Pair binding on a seven-site piece of the triangular lattice in the repulsive Hubbard model, over a range of U

The sites, with one orbital each, lie on a triangular grid:

 1   2
   3   4   5
         6   7

The 10 nearest-neighbour bonds are 1–2–…–7, 1–3, 2–4, 4–6 and 5–7. The Hamiltonian is H = −t Σ hᵢⱼ + U Σ nᵢ↑nᵢ↓, where hᵢⱼ = Σσ (c†ᵢσ cⱼσ + h.c.) hops along a bond. Here t = 1, so energies are in units of t.

E(N) is the lowest energy of this finite model with N electrons, and Δ = E(12) + E(10) − 2E(11) is negative when a pair binds. What is its sign throughout 2 ≤ U ≤ 16?

Lower bounds are rounded down, intervals where Δ's sign is proved are rounded inwards, and those that contain a change of sign outwards. Percentages come from the printed intervals.

The one-electron levels are −3, −2, 0, 1 (three times) and 2, so 11 free electrons leave an open shell, with five in the three orbitals at 1. Values on a grid prove nothing in between, but each E is a minimum of functions linear in U, and so is concave. It therefore lies above the chord through any two lower bounds, between their points, and below the straight line ⟨H(U)⟩ of any one trial state, whose slope is that state's number of doubly occupied sites. The lower bounds below come from verified Cholesky factorizations (the numbers of multiplets are 441 for N = 10, 147 for N = 11 and 49 for N = 12; 0.3 s in all), and the lines from the lowest state at each point, rounded upwards.

U | E(10) ≥ | line above E(10) | E(11) ≥ | line above E(11) | E(12) ≥ | line above E(12)
2 | 0.5240 | −5.7818 + 3.153U | 3.4192 | −4.8352 + 4.1273U | 6.2969 | −3.8962 + 5.0967U
2.45 | 1.9362 | −5.7193 + 3.1248U | 5.2711 | −4.7848 + 4.1046U | 8.5869 | −3.8637 + 5.082U
3 | 3.6473 | −5.6491 + 3.0989U | 7.5225 | −4.7274 + 4.0834U | 11.3780 | −3.8254 + 5.0679U
4 | 6.7292 | −5.5412 + 3.0677U | 11.5918 | −4.638 + 4.0575U | 16.4360 | −3.7621 + 5.0496U
5 | 9.7866 | −5.4564 + 3.0487U | 15.6406 | −4.567 + 4.0416U | 21.4791 | −3.7083 + 5.0376U
6 | 12.8287 | −5.3897 + 3.0365U | 19.6767 | −4.5108 + 4.0313U | 26.5123 | −3.6631 + 5.0293U
7 | 15.8607 | −5.3366 + 3.0283U | 23.7043 | −4.4657 + 4.0243U | 31.5384 | −3.6251 + 5.0234U
8 | 18.8859 | −5.2935 + 3.0225U | 27.7260 | −4.429 + 4.0194U | 36.5595 | −3.593 + 5.0191U
16 | 42.9816 | −5.12 + 3.0064U | 59.8092 | −4.2798 + 4.0056U | 76.6450 | −3.4502 + 5.006U

The lines above the mean of E(10) and E(12) from U = 7 and 8 meet at U ≈ 7.44554, at a height of 25.4938. The rival chord, under E(11), is at 25.4961 there and clears both ends too, so Δ < 0 on that whole interval. Between U = 8 and 16, the chord under E(11) minus the line −4.44325 + 4.0208U above the mean of E(10) and E(12) goes from 0.00285 to −0.08035, which gives Δ < 0 from 8 up to 8.27. Between U = 16 and 8, the chord under the mean of E(10) and E(12) minus the line −4.2798 + 4.0056U above E(11) goes from 0.0035 to −0.0423, which gives Δ > 0 from 16 down to 15.39. The points were chosen one at a time, each near the middle of a stretch that was still open, skipping any where Δ is numerically near 0 at both ends. Using every interval's chords and the lines from its two ends, they decide this much:

point added | proved | share of the range left open
2 and 16 | Δ < 0 on (2, 2.08); Δ > 0 on (15.85, 16) | 98%
8 | Δ < 0 on (2, 2.11) and (7.91, 8.27); Δ > 0 on (15.39, 16) | 92%
4 | Δ < 0 on (2, 2.22), (3.68, 4.35) and (7.78, 8.27); Δ > 0 on (15.39, 16) | 86%
6 | Δ < 0 on (2, 2.22), (3.68, 4.54), (5.41, 6.69) and (7.26, 8.27); Δ > 0 on (15.39, 16) | 72%
3 | Δ < 0 on (2, 2.39), (2.53, 4.54), (5.41, 6.69) and (7.26, 8.27); Δ > 0 on (15.39, 16) | 62%
5 | Δ < 0 on (2, 2.39), (2.53, 6.69) and (7.26, 8.27); Δ > 0 on (15.39, 16) | 56%
7 | Δ < 0 on (2, 2.39) and (2.53, 8.27); Δ > 0 on (15.39, 16) | 52%
2.45 | Δ < 0 on (2, 8.27); Δ > 0 on (15.39, 16) | 51%

Δ changes sign somewhere in 8.27 ≤ U ≤ 15.39. Repulsion alone thus binds a pair here: at U = 3, two copies of the cluster gain at least 0.0191 (in units of t) by holding 10 and 12 electrons instead of 11 each.